Weighted clusters for the mixed-spin (1/2, 1) Heisenberg model on a partly bond-decorated deltoidal trihexagonal lattice, J = (1, 0.5, 1)

Spins 1/2 (A, B and D sites) and 1 (C sites) sit on the infinite deltoidal trihexagonal lattice with an extra site on each bond of one kind. Its 2D cell has twelve sites (A, B1 to B3, C1, C2, D1 to D6), and D2(1,−1) is D2 shifted by (1,−1) cells. Each cell's 18 bonds form three symmetry classes:
class 1, J₁ = 1: B1–D1, B1–D2, B2–D5, B2–D6, B3–D3, B3–D4 (making three-site paths)
class 2, J₂ = 0.5: A–D1, A–D2(1,−1), A–D3, A–D4(0,−1), A–D5, A–D6(1,0) (making six-arm stars)
class 3, J₃ = 1: B1–C1, B1–C2, B2–C1, B2–C2(0,−1), B3–C1(1,0), B3–C2 (original bonds, making a connected net)
H = Σ J Sᵢ·Sⱼ counts each bond once, with ħ = 1. Bound the ground-state energy per site, e.

Bounds are rounded outwards (lower ones down, upper ones up). Unless stated otherwise, gaps and percentages come from the printed numbers.

Let c₁, c₂, c₃ be the means of ⟨S·S⟩ over each class. Then e = 0.5 c₁ + 0.25 c₂ + 0.5 c₃. Adding angular momenta shows 2c₁ + 2c₃ ≥ −2 on a four-arm star (B1, D1, D2, C1, C2) and 6c₂ ≥ −2 on a six-arm star (A, D1, D3, D5, D4(0,−1), D6(1,0), D2(1,−1)). Multiplying by 0.25 and 1/24 and summing gives e ≥ −0.5834.

Any state bounds e from above. These repeat a unit along the given cell vectors, perhaps with commuting or disjoint gates on top, so that interval arithmetic can evaluate them on the infinite lattice.
optimized unit | repeated by | e ≤
twelve unentangled spins | (1,0) (0,1) | −0.4375 + 10⁻⁶
twelve spins with 18 commuting gates exp(−iθSᶻSᶻ), one a bond, in local axes | (1,0) (0,1) | −0.5522
one 12-site cluster | (1,0) (0,1) | −0.5323
one 12-site cluster joined by two 4-site and one 3-site gate | (1,0) (0,1) | −0.5610

For Anderson's cluster bound, spread one cell's total couplings, 6 for c₁, 3 for c₂ and 6 for c₃, over the matching terms in a cluster, to make an operator W. Averaged over its symmetry copies, ⟨W⟩ = 12e in the ground state, so e ≥ λ/12 for its lowest eigenvalue λ. The weights can be tuned, and other terms added with weights that cancel over equivalent places, since neither changes that average. These are five of 38 clusters tried with tuned weights, each the best trade-off of bound and simplicity in its size range, except IV, picked as a weaker contrast:
I, D1 with its two neighbours and four further sites: D1, A, B1, D2, D2(1,−1), C1, C2
II, D1 with its two neighbours and six further sites: D1, A, B1, D2, D2(1,−1), D3, D5, C1, C2
III, D1 with its two neighbours and nine further sites: D1, A, B1, D2, D2(1,−1), A(−1,1), D3, D5, C1, C2, D4(0,−1), D6(1,0)
IV, C1 with its three neighbours and nine further sites: C1, B1, B2, B3(−1,0), D1, D2, D5, D6, D3(−1,0), D4(−1,0), A, A(−1,0), A(−1,1)
V, D1 with its two neighbours and eleven further sites: D1, A, B1, D2, D2(1,−1), A(−1,1), D3, D5, C1, C2, D4(0,−1), D6(1,0), B2, B3

The table has certified lower bounds on e, with the number of free weights in brackets. The gap is from a row's best bound to the best trial state's energy, relative to that energy's magnitude, 0.5610.
cluster | sites | bonds by class | equal weights | tuned weights | added pair terms | added four-site terms | gap | seconds
I | 7 | 2+2+2 | −0.6144 | −0.6093 (2) | −0.6034 (3) | −0.6034 (6) | 7.6% | <0.1
II | 9 | 2+4+2 | −0.5906 | −0.5887 (3) | −0.5835 (6) | −0.5835 (11) | 4.0% | 0.2
III | 12 | 2+7+2 | −0.5839 | −0.5806 (5) | −0.5730 (18) | not run | 2.1% | 2
IV | 13 | 6+6+3 | −0.6531 | none free | none free | none free | 16% | 0.4
V | 14 | 4+7+4 | −0.6317 | −0.5798 (7) | −0.5720 (26) | not run | 2.0% | 18
On V, tuned weights close 73% of the gap from −0.6317 and added pair terms 11%. The 12 sites of III beat the 13 of IV by 0.0801.

Number the sites of III from 1 to 12. Each row's terms share its weight evenly.
for | terms | equal weight | mean in a ground state of that W | tuned weight
c₁ | 1–3 | 3 | −0.329 | 3.1
c₁ | 3–4 | 3 | −0.319 | 2.9
c₂ | 1–2 | 3/7 | −0.253 | 0.8
c₂ | 2–5 | 3/7 | −0.343 | 0.4
c₂ | 2–7, 2–8 | 6/7 | −0.343 | 0.9
c₂ | 2–11, 2–12 | 6/7 | −0.343 | 0.9
c₂ | 4–6 | 3/7 | −0.455 | 0
c₃ | 3–9, 3–10 | 6 | −0.671 | 6
Equal weights let c₂ be −0.455 on 4–6 but −0.253 on the equivalent 1–2. Tuning gives these two terms the weights 0 and 0.80, and both means become −0.329 in a mixture of the tuned W's lowest states. For total Sᶻ = 3, 4, 5, 6, 7, W's lowest levels are −6.9683, −6.9683, −6.9683, −5.2619, 5.2500, and no other sector goes below the least of them. With these rounded weights, interval Cholesky factorization proves W ≥ −6.9683, so e ≥ −0.5807. The table's −0.5806 comes from a separate certificate, with the weights tuned to seven decimals.

That optimum still tells apart operators that the lattice makes equivalent. Added terms equalize the sets (a), (b) and (c) in turn, each the best of up to four tried, using seven of the 13 further free weights.
set | added terms | mean just before its turn | weight
(a) | S·S on 1–9, 1–10 | 0.484 | 1.31
(a) | S·S on 4–9, 4–10 | 0.499 | 1.03
(a) | S·S on 7–10, 8–9 | 0.462 | −2.34
(b) | S·S on 1–11, 1–12 | 0.235 | −1.4
(b) | S·S on 5–7, 5–8 | 0.249 | 0.19
(b) | S·S on 7–8 | 0.250 | 0.87
(b) | S·S on 11–12 | 0.250 | 0.34
(c) | S·S on 1–7, 1–8 | 0.233 | −0.58
(c) | S·S on 5–11, 5–12 | 0.245 | 0.19
(c) | S·S on 7–12, 8–11 | 0.241 | 0.39
The eight earlier weights are now 3.15, 2.85, 0.47, 0.43, 1.26, 0.84, 0, 6. With this rounding, W ≥ −6.8928, so e ≥ −0.5744, a gain of 0.0063. With unrounded weights, the three steps bring 69.4%, 26.4% and 4.2% of the gain. The table's −0.5730 comes from a separate certificate, with all 18 free weights tuned to seven decimals.

The best lower bound is the table's entry for V with added pair terms, whose certificate isn't printed. So −0.5720 ≤ e ≤ −0.5610, which is 0.1235 to 0.1345 below the unentangled state's −0.4375. Quantum Monte Carlo on 768 sites at temperature 1/20 gives an uncertified −0.5623 ± 0.0001, 88% of the way from the lower bound to the upper.
uncertified mean | optimum of cluster V | best trial state | difference × coefficient in e
c₁ | −0.3291 | −0.3404 | −0.0057
c₂ | −0.3213 | −0.3187 | 0.0007
c₃ | −0.6541 | −0.6222 | 0.0160
The last column adds up to 0.0110, which is cluster V's gap.

Retuning cluster III, without added terms, at other values of J₃ gives these bounds, beside its uncertified means:
J₃ | e ≥ | c₁ | c₂ | c₃
0.25 | −0.3636 | −0.46 | −0.32 | −0.41
0.5 | −0.4249 | −0.41 | −0.33 | −0.55
0.75 | −0.4992 | −0.36 | −0.33 | −0.63
1.25 | −0.6660 | −0.30 | −0.33 | −0.69
1.5 | −0.7537 | −0.28 | −0.33 | −0.71
2 | −0.9333 | −0.25 | −0.33 | −0.73
Used as a trial state at another J₃, the original ground state has energy e + (0.5 c₃)(J₃ − 1), which can't be below that row's bound. Since e ≤ −0.5610, J₃ = 2 gives c₃ ≥ (−0.9333 + 0.5610)/0.5 ≥ −0.745 and J₃ = 0.5 gives c₃ ≤ (−0.4249 + 0.5610)/(−0.25) ≤ −0.544.